Classical Heisenberg spins on the square lattice, with J₁, J₂, J₃ and J₄

The infinite square lattice consists of the integer points (x, y), with metric R² = x² + y². Each site has a classical unit vector S in three dimensions, and H = Σ J Sᵢ·Sⱼ, counting each pair once, with couplings labelled by symmetry class.

class | R² | example | pairs per site
1 | 1 | (0,0) to (1,0) | 2
2 | 2 | (0,0) to (1,1) | 2
3 | 4 | (0,0) to (2,0) | 2
4 | 5 | (0,0) to (2,1) | 4

Bound the ground-state energy per site, E₀, for (J₁, J₂, J₃, J₄) = (10, 5, 1, 2), (−3, 3, −2, −1), (−4, −2, 1, 1) and (−20, 4, −2, 5).

Decimal bounds are rounded outwards (lower ones down, upper ones up). Gaps come from the printed bounds.

The Luttinger–Tisza method relaxes |S| = 1 on every site to ⟨|S|²⟩ = 1 on average. The energy is then a quadratic form in Fourier modes, so E₀ ≥ min λ(k), where λ is Λ = ½ Σ J e^(ik·r), summed over the separations r. Here k·r = ux + vy.
Λ = J₁(cos u + cos v) + 2J₂ cos u cos v + J₃(cos 2u + cos 2v) + 2J₄(cos 2u cos v + cos u cos 2v)

Symmetric points of the zone give:
k₁ = (0°, 0°): 2J₁ + 2J₂ + 2J₃ + 4J₄
k₂ = (180°, 0°): 2J₃ − 2J₂
k₃ = (180°, 180°): 2J₂ + 2J₃ − 2J₁ − 4J₄

For (10, 5, 1, 2), in terms of each class's mean C = ⟨Sᵢ·Sⱼ⟩, the energy per site is E = 20C₁ + 10C₂ + 2C₃ + 8C₄ ≥ −40. A squared sum of the spins a, b, c, … of a cluster is never negative, and averaging it over the cluster's symmetry images constrains these means. Brackets give the classes of its pairs. Elaborate squares can do better than simple ones, but are listed only where they match the best bound from λ.
On the triangle a (0,0), b (2,0), c (1,2) [ab in class 3; ac, bc in 4], ⟨|a + b + 2c|²⟩ = 6 + 2C₃ + 8C₄, so L₁ = 3 + C₃ + 4C₄ ≥ 0.
On the square a (0,0), b (1,0), c (0,1), d (1,1) [ab, ac, bd, cd in 1; ad, bc in 2], ⟨|a + b + c + d|²⟩ = 4 + 8C₁ + 4C₂, so L₂ = 1 + 2C₁ + C₂ ≥ 0. So E + 16 = 2L₁ + 10L₂ ≥ 0.
In floating point, λ = 40, −8, −16 at the symmetric points. The least found is −16, at k₃.
Collinear spins at azimuth k·r on the site at r, with k = (180°, 180°), all at polar angle 90° (as whenever none is given), have C = (−1, 1, 1, −1) and E = −16. So E₀ = −16. Relative to the size of the upper bound, the gaps were 150% (bonds) and 0 (squares). The lower bound used only ⟨|S|²⟩ = 1, so it holds for every mode. The uniform mode has eigenvalue 40, so at magnetization M, E ≥ −16 + 56M², and a field h ≥ 112, which adds −hM, saturates the spins.

For (−3, 3, −2, −1), E = −6C₁ + 6C₂ − 4C₃ − 4C₄ ≥ −20.
On the sites of L₂, ⟨|a − b − c + d|²⟩ = 4 − 8C₁ + 4C₂, so L₃ = 1 − 2C₁ + C₂ ≥ 0.
On the rectangle a (0,0), b (2,0), c (0,1), d (2,1) [ac, bd in 1; ab, cd in 3; ad, bc in 4], ⟨|a − b + c − d|²⟩ = 4 + 4C₁ − 4C₃ − 4C₄, so L₄ = 1 + C₁ − C₃ − C₄ ≥ 0. So E + 10 = 5L₃ + 4L₄ + (1 + C₂) ≥ 0.
Here λ = −8, −10, 12 at the symmetric points. The least found is −10, at k₂.
Collinear spins with k = (180°, 0°) have C = (0, −1, 1, 0) and E = −10. So E₀ = −10. The gaps were 100% (bonds) and 0 (squares).

For (−4, −2, 1, 1), E = −8C₁ − 4C₂ + 2C₃ + 4C₄ ≥ −18.
On (0,0), (1,0), (2,0) [ab, bc in 1; ac in 3], L₅ = ⟨|a − b + c|²⟩ = 3 − 4C₁ + 2C₃ ≥ 0.
On a (−1,−1), b (0,0), c (1,0), d (0,1) [bc, bd in 1; ab, cd in 2; ac, ad in 4], L₆ = ⟨|a − 2b + c + d|²⟩ = 7 − 8C₁ − 2C₂ + 4C₄ ≥ 0.
On a (0,−1), b (1,0), c (2,0), d (0,1) [bc in 1; ab, bd in 2; ad in 3; ac, cd in 4], L₇ = ⟨|a − 2b + c + d|²⟩ = 7 − 4C₁ − 8C₂ + 2C₃ + 4C₄ ≥ 0.
On the sites of L₇, ⟨|a − b + c + d|²⟩ = 4 − 2C₁ − 4C₂ + 2C₃ + 4C₄, so L₈ = 2 − C₁ − 2C₂ + C₃ + 2C₄ ≥ 0. So E + 89/11 = (6/11)L₅ + (6/11)L₆ + (3/11)L₇ + (4/11)L₈ ≥ 0.
Here λ = −6, 6, 2 at the symmetric points. A numerical search suggests the line k = (q, q). Along it, with t = cos q, λ = 8t³ − 12t − 2, which is least at t = 0.7071. The least found is −7.6569, at k = (45°, 45°). A grid of N steps along each reciprocal period misses at most B(2π/N)²/8, where B sums bounds on Λ's second derivatives in those phases. With B = 44, the grids N = 8, 64, 8192 (refined only where needed, in interval arithmetic) each have the least λ = −7.65685, and so prove E₀ ≥ −11.1, −7.710, −7.6569.
Coplanar spins with k = (45°, 45°) have C = (0.7071, 1/2, 0, 0) and E ≤ −7.6568. So −7.6569 ≤ E₀ ≤ −7.6568. The gaps were 135% (bonds), 5.7% (squares) and 0.0013% (Luttinger–Tisza, all from the grid and rounding).

For (−20, 4, −2, 5), E = −40C₁ + 8C₂ − 4C₃ + 20C₄ ≥ −72.
On the sites of L₄, ⟨|a − b − c + d|²⟩ = 4 − 4C₁ − 4C₃ + 4C₄, so L₉ = 1 − C₁ − C₃ + C₄ ≥ 0.
On the sites of L₆, ⟨|a − b + c + d|²⟩ = 4 − 4C₁ + 4C₄, so L₁₀ = 1 − C₁ + C₄ ≥ 0. So E + 61/2 = 9L₃ + (1/2)L₆ + 4L₉ + 14L₁₀ ≥ 0.
Here λ = −16, −12, 24 at the symmetric points. A numerical search suggests the line k = (q, 0). Along it, with t = cos q, λ = 16t² − 2t − 30, which is least at t = 1/16, where it is −481/16. The least found is −30.0625, at k = (86.4°, 0°). With B = 172, the grids N = 8, 64, 8192 have the least λ = −30, −30.0423, −30.0625, and so prove E₀ ≥ −43.3, −30.25, −30.0626.
Coplanar spins with k = (86.4°, 0°) have C = (0.531395, 0.062791, 0.003943, −0.464662) and E ≤ −30.0624. So −30.0626 ≤ E₀ ≤ −30.0624. The gaps were 140% (bonds), 1.5% (squares) and 0.00067% (Luttinger–Tisza, all from the grid and rounding).